Casimir bounds for Cu₅Ni₄ as a sawtooth chain of 4 triangles

Sites 1, 2, 8, 9 are Ni²⁺ (s = 1); sites 3…7 are Cu²⁺ (s = 1/2). H = Σ J Sᵢ·Sⱼ over 12 bonds (model values, cm⁻¹):
J = 40 on 1–3, 2–3, 7–8, 7–9
J = −20 on 3–4, 4–5, 5–6, 6–7
J = −10 on 3–5, 5–7
J = 4 on 1–2, 8–9
Bound E₀, the lowest of its 2592 energies, by splitting H into solvable pieces.

Bounds are rounded outwards (lower ones down, upper ones up). Gaps, the slack and its shares come from the printed numbers.

If H is a sum of pieces, E₀ is at least the sum of their lowest eigenvalues. S(A) sums the spins on the sites A, so S(A)² = Σ s(s+1) + 2Σ Sᵢ·Sⱼ. Two such spins of sizes a and b, coupled to c (written a ⊗ b → c), have S(A)·S(B) = [c(c+1) − a(a+1) − b(b+1)]/2. Images are under the 8 symmetries generated by (8 9), (1 2) and (1 8)(2 9)(3 7)(4 6).

Minimizing each bond, E₀ ≥ −2×4×1×(1 + 1) − 4×40×(1/2)×(1 + 1) − 4×20×(1/2)×(1/2) − 2×10×(1/2)×(1/2) = −201. That would need S₁·S(2,3) = −2 − 1 = −3, below its minimum −2.5.

A star is a site with some of its neighbours. A linear program shares the couplings among stars:
  2 S₁·S(2,3) ≥ −2×1×(3/2 + 1) = −5; likewise S₂·S(1,3), S₈·S(7,9) and S₉·S(7,8)
  38 S₃·S(1,2) ≥ −38×(1/2)×(2 + 1) = −57; likewise S₇·S(8,9)
  −20 S₃·S₄ ≥ −20×(1/2)×(1/2) = −5; likewise S₆·S₇
  −10 S₃·S₅ ≥ −10×(1/2)×(1/2) = −2.5; likewise S₅·S₇
  −20 S₄·S₅ ≥ −20×(1/2)×(1/2) = −5; likewise S₅·S₆
Pairs in several pieces get their full J: 2×2 = 4 on 1–2; 38 + 2 = 40 on 1–3 (and pairs equivalent by symmetry). So E₀ ≥ −4×5 − 2×57 − 2×5 − 2×2.5 − 2×5 = −159. No weights do better: ⟨Sᵢ·Sⱼ⟩ = −1.75 on 1–2, 8–9; −0.75 on 1–3, 2–3, 7–8, 7–9; 0.25 on 3–4, 3–5, 4–5, 5–6, 5–7, 6–7 obeys all such inequalities at this energy. But it makes S(1,2,3)² = 4.75 + 2×(−1.75 − 2×0.75) = −1.75, below its minimum 0.75.

Adding triangles:
  2 S(1,2,3)² ≥ 2×(1/2)×(3/2) = 1.5; likewise S(7,8,9)²
  36 S₃·S(1,2) ≥ −36×(1/2)×(2 + 1) = −54; likewise S₇·S(8,9)
  −20 S₃·S₄ ≥ −20×(1/2)×(1/2) = −5; likewise S₆·S₇
  −10 S₃·S₅ ≥ −10×(1/2)×(1/2) = −2.5; likewise S₅·S₇
  −20 S₄·S₅ ≥ −20×(1/2)×(1/2) = −5; likewise S₅·S₆
Pairs in several pieces get their full J: 36 + 4 = 40 on 1–3 (and pairs equivalent by symmetry). Subtract the squares' s(s+1) terms, 8×2 + 4×0.75 = 19. So E₀ ≥ 2×1.5 − 2×54 − 2×5 − 2×2.5 − 2×5 − 19 = −149.

S(A)², S(B)² and S(A)·S(B) commute, so mixed pieces are solvable too, bonded or not:
  40 S₃·S(1,2) + 2 S(1,2)² is least at 1/2 ⊗ 2 → 3/2: 40×(−1.5) + 2×6 = −48 [2 images]
  −20 S₃·S₄ ≥ −20×(1/2)×(1/2) = −5; likewise S₆·S₇
  −10 S₃·S₅ ≥ −10×(1/2)×(1/2) = −2.5; likewise S₅·S₇
  −20 S₄·S₅ ≥ −20×(1/2)×(1/2) = −5; likewise S₅·S₆
Subtract the squares' s(s+1) terms, 8×2 = 16. So E₀ ≥ −2×48 − 2×5 − 2×2.5 − 2×5 − 16 = −137.

Any state's mean energy bounds E₀ from above. A collinear state with 3…7 down frustrates 1–2, 8–9 and gives −4×20 − 4×5 − 2×2.5 + 2×4 = −97. In a coupled state Sᵢ acts as gᵢS(A) (projection theorem), with g = 1 at first. Joining A to B adds the energy K times the product S(A)·S(B), where K = Σ J gᵢgⱼ over the bonds between them:
  Align S(1,2) to 2: g = 1/2, inner bonds 4×1 = 4.
  Align S(4,5,6) to 3/2: g = 1/3, inner bonds −2×20×0.25 = −10.
  Align S(8,9) to 2: g = 1/2, inner bonds 4×1 = 4.
  S₇ with S(8,9), 1/2 ⊗ 2 → 3/2: product (3.75 − 0.75 − 6)/2 = −1.5, K = 2×40×(1/2) = 40, energy −60; g scales by (0.75 − 1.5)/3.75 = −1/5 and 6/5.
  S(1,2) with S₃, 2 ⊗ 1/2 → 3/2: product (3.75 − 6 − 0.75)/2 = −1.5, K = 2×40×(1/2) = 40, energy −60; g scales by (6 − 1.5)/3.75 = 6/5 and −1/5.
  S(1,2,3) with S(7,8,9), 3/2 ⊗ 3/2 → 3: product (12 − 3.75 − 3.75)/2 = 2.25, K = 0, energy 0; g scales by 1/2 and 1/2.
  S(1,2,3,7,8,9) with S(4,5,6), 3 ⊗ 3/2 → 3/2: product (3.75 − 12 − 3.75)/2 = −6, K = −2×20×(−1/10)×(1/3) − 2×10×(−1/10)×(1/3) = 2, energy −12.
So E₀ ≤ 2×4 − 10 − 2×60 − 12 = −134, with S = 3/2.

method | certified E₀ | relative gap to −135.107
12 bonds | ≥ −201.00 | 49%
+ 39 stars | ≥ −159.00 | 18%
+ 4 triangles | ≥ −149.00 | 10%
8 pieces as above | ≥ −137.00 | 1.4%
SDP, ⟨O†O⟩ ≥ 0 for O linear in the spins (13 moments, <0.1 s) | ≥ −254.96 | 89%
SDP, O quadratic (126 moments, 0.1 s) | ≥ −135.165 | 0.043%
collinear | ≤ −97.00 | 28%
coupled | ≤ −134.00 | 0.82%
diagonalization (blocks ≤ 148, <0.1 s) | −135.108 to −135.107 | 0

Uncertified ⟨Sᵢ·Sⱼ⟩, averaged over images, in the ground state (coupled state in brackets): 1.000 (1.000) on 1–2, −0.749 (−0.750) on 1–3, 0.238 (0.200) on 3–4, 0.208 (0.200) on 3–5, 0.241 (0.250) on 4–5. The last split's slack, −135.107 + 137 = 1.893, divides among its pieces by how far their means in that state (from unrounded correlations) exceed their minima:
piece | mean | minimum | share with images
−10 S₃·S₅ | −2.084 | −2.5 | 44%
−20 S₃·S₄ | −4.752 | −5 | 26%
−20 S₄·S₅ | −4.82 | −5 | 19%
40 S₃·S(1,2) + 2 S(1,2)² | −47.90 | −48 | 11%

Diagonalization finds S = 3/2 for the ground state. It puts other total spins, led by 1/2, above −133.22, so at least 1.887 cm⁻¹ higher.